Ten s and d bosons between the U(5), O(6) and SU(3) limits: the lowest L = 2 level

In the interacting boson model of a nucleus, ten bosons occupy one s and five d states. With n_d the number of d bosons, d̃_m = (−1)^m d_(−m) and T_k = [d† × d̃] coupled to rank k,
H = 35 n_d − Q·Q + 2 T₃·T₃, Q = d†s + s†d̃ − 0.4 (√7/2) T₂,
in units of the quadrupole strength. Bound E, the lowest energy with angular momentum L = 2.

After allowing for any numerical error, bounds are rounded outwards (lower ones down, upper ones up), and gaps come from the printed numbers. In the pair matrices, diagonal elements are rounded down, and the others away from zero.

Q = 0.6 Q′ + 0.4 Q″ mixes generators of O(6) and SU(3), so Q·Q = 0.6 Q′·Q′ + 0.4 Q″·Q″ − 0.42 T₂·T₂. In the labels σ of O(6) and τ of O(5), Q′·Q′ = σ(σ + 4) − τ(τ + 3), while Q″·Q″ = C/2 − 3L(L + 1)/8 with the SU(3) Casimir C = λ² + μ² + λμ + 3λ + 3μ, and T₂·T₂ = [4n_d(n_d + 5) − 4τ(τ + 3) + L(L + 1)]/14. Also T₃·T₃ = τ(τ + 3)/2 − L(L + 1)/10. So at L = 2, H = f − 0.6 σ(σ + 4) − 0.2 C, with f = 35.6 n_d + 0.12 n_d² + 1.48 τ(τ + 3) − 0.12, and E is at least the sum of the parts' minima. This L allows τ = 1, 2, 4, 5, 7, … with n_d = τ, τ + 2, …, and f is least at n_d = 1, τ = 1. With σ ≤ 10 and C ≤ 20·23 (at λ = 20, μ = 0), E ≥ 41.52 − 84 − 92 ≥ −134.48. The first two parts both conserve τ, and together are tridiagonal in n_d, since σ(σ + 4) = 10·14 − P†P with P = d̃·d̃ − s². At τ = 1 the diagonal is (0.72, 63.28, 136.4, 220.08, 314.32) and the off-diagonal −0.6·(√1008, √1512, √1320, √624), with no eigenvalue below −4.93. Next, τ = 2 has none below 30.76, τ = 4 none below 116.14 and τ = 5 none below 165.55, nor do the remaining τ. So E ≥ −4.93 − 92 ≥ −96.93.

H is also a sum over 45 pairs, once one-body terms are shared among 9 partners. On the pair states (s², d²) of spin 0, (sd, d²) of spin 2 and d² of spin 4, the pair Hamiltonian, rounded so that its lowest eigenvalues can only fall, is [−1.1112, −4.4722; −4.4722, 1.9555], [1.5022, 1.4967; 1.4967, 11.4355] and 8.3555, with lowest eigenvalues ≥ −4.3057, 1.2815 and 8.3555. So E ≥ 45·(−4.3057) ≥ −193.76. Fixing ⟨L·L⟩ = 6 gives −97.73. That optimum is no state, since its unrounded moments give ⟨|d†s − s†d̃|²⟩ ≈ −49 and ⟨T₃·T₃⟩ ≈ −5.0.

Squares of one-body operators can't be negative, so they can be subtracted from H first, as can any multiple of L·L − 6, which vanishes in this sector. The best choice, rounded, is O₁†·O₁ + 1.017 (L·L − 6), with O₁ = −0.49 d†s + 1.31 s†d̃ + 0.16 (√7/2) T₂. The pair matrices become [−1.2423, −1.6015; −1.6015, 12.4582], [−1.3255, 1.2513; 1.2513, 15.945] and −1.4178, with lowest eigenvalues ≥ −1.4271, −1.4157 and −1.4178. So E ≥ 45·(−1.4271) ≥ −64.22. Unrounded, the bound is −64.14. Reoptimized, it falls to −75.90 without the squares of rank 2, while any other one kind can be left out to these digits.

The lowest L = 2 states of the three symmetry limits, and diagonalization (189 states), give upper bounds. The relaxations' moments are uncertified.
source | bound on E | ⟨n_d⟩ | ⟨n_d²⟩ | ⟨Q·Q⟩ | ⟨T₃·T₃⟩
U(5) vibrator | ≤ −26.47 | 1.00 | 1.00 | 64.28 | 1.40
O(6) γ-soft rotor | ≤ 13.16 | 4.27 | 20.96 | 139.19 | 1.40
SU(3) rotor | ≤ 83.97 | 6.37 | 42.96 | 151.94 | 6.51
diagonalization | ≤ −45.78 | 1.64 | 3.81 | 106.47 | 1.58
with squares (40 ms) | ≥ −64.14 | 0.99 | 3.59 | 99.12 | 0.20
pairs and L·L (30 ms) | ≥ −97.73 | 1.49 | 14.86 | 139.64 | −5.04
So −64.14 ≤ E ≤ −45.78, with the lower bound from the unrounded squares, which aren't printed. Relative to the quadrupole energy 106.47, the gaps are 83% for the separate Casimirs, 48% for the tridiagonal bound, 49% for pairs with ⟨L·L⟩ fixed and 17% with squares. Those last two fix only the mean of L·L, and mixing 1/70 of the true L = 20 level into the L = 0 one meets that at the energy (1/70)·376.00 + (69/70)·(−68.77) ≈ −62.42, which no positivity condition could exclude.

Two lower bounds and the upper bound, for even L up to 8:
L | tridiagonal | with squares | E ≤
0 | −127.55 | −70.01 | −68.77
2 | −96.93 | −64.14 | −45.78
4 | −61.52 | −49.88 | −17.13
6 | −21.55 | −27.42 | 16.79
8 | 22.82 | 3.24 | 55.54
E(2) − E(0) lies between 4.63 and 24.23, and the ratio [E(4) − E(0)]/[E(2) − E(0)] between 0.82 and 11.16.